An image state above a dielectric film in a pressing field

A film of thickness d = 50 and permittivity 3 lies on a metal, so v = 0.125/z + 0.1875Σ (−0.5)ⁿ⁻¹/(z + 50n) over n ≥ 1. In atomic units H = −½ d²/dz² + V on the continuum z > 0, with a hard wall at 0 and V = −v + 0.0002z. Enclose E, the second level.

Bounds are rounded outwards (lower ones down, upper ones up), and coefficients so as to raise the parabola. Gaps and percentages come from the printed numbers.

Near 0, v ≈ 0.125/z + 0.003041, and far out v ≈ 0.25/z − (25/6)/z². Since V ≥ −0.25/z, the Coulomb level with one node, n = 2, gives E ≥ −0.25²/(2·2²) = −1/128. V is concave in z², so it lies below the parabola −0.0045 + 0.000005118z² that touches at z = 33. Its frequency is ω = √0.000010236, so E ≤ −0.0045 + 3.5ω ≤ 0.006698.

Some values, each from the unrounded v:
z | z·v | V | parabola
0.8 | 0.127 | −0.159 | −0.00450
3 | 0.134 | −0.0439 | −0.00445
7 | 0.143 | −0.0191 | −0.00425
10 | 0.150 | −0.0130 | −0.00399
20 | 0.167 | −0.00435 | −0.00245
30 | 0.179 | 2.28e-5 | 1.06e-4
40 | 0.189 | 0.00328 | 0.00369
70 | 0.206 | 0.0111 | 0.0206
100 | 0.216 | 0.0178 | 0.0467

Temple's E ≥ ⟨H⟩ − variance/(ρ − ⟨H⟩) needs a floor ρ under all but two levels. Counting nodes in a staircase below V gives ρ = 0.0084.

Lehmann's and Ritz's bounds from z (1 + (α − 0.125)z)exp(−αz), with a geometric sequence of α chosen afresh in each row. The moments (uncertified) are Ritz's, and the variance is that of the mixture with the highest Temple bound. Gaps are relative to the last ⟨v⟩.
functions | first α | ratio | ⟨z⟩ | ⟨v⟩ | variance | lower | upper | gap/⟨v⟩ | seconds, given the α
2 | 0.11 | 1.2 | 32.9 | 0.00772 | 2.4e-6 | 0.00282 | 0.00331 | 0.053 | 0.03
3 | 0.12 | 1.3 | 27.8 | 0.00925 | 2.6e-7 | 0.002857 | 0.002905 | 0.0052 | 0.02
4 | 0.1 | 1.2 | 27.3 | 0.00931 | 1.5e-7 | 0.0028775 | 0.0028876 | 0.0011 | 0.03
6 | 0.09 | 1.2 | 27.2 | 0.00932 | 1.2e-8 | 0.00288350 | 0.00288436 | 9.2e-5 | 0.03
9 | 0.1 | 1.2 | 27.2 | 0.00932 | 7.2e-11 | 0.002884214 | 0.002884227 | 1.4e-6 | 0.04
13 | 0.06 | 1.2 | 27.2 | 0.00932 | 1.7e-11 | 0.0028842225 | 0.0028842254 | 3.1e-7 | 0.04

So 0.0028842225 ≤ E ≤ 0.0028842254. Half of the variance comes from z < 52 with two functions, and from z < 55 with 13. Relative to ⟨v⟩, the earlier lower bound falls short of the best upper one by 115% (Coulomb).

Some low levels:
level | parabola | lower | upper
1 | −0.0027 | −0.0080843 | −0.0080842
2 | 0.006698 | 0.0028842 | 0.0028843
3 | 0.012115 | 0.0085875 | 0.0085877
4 | 0.016449 | 0.0129808 | 0.0129822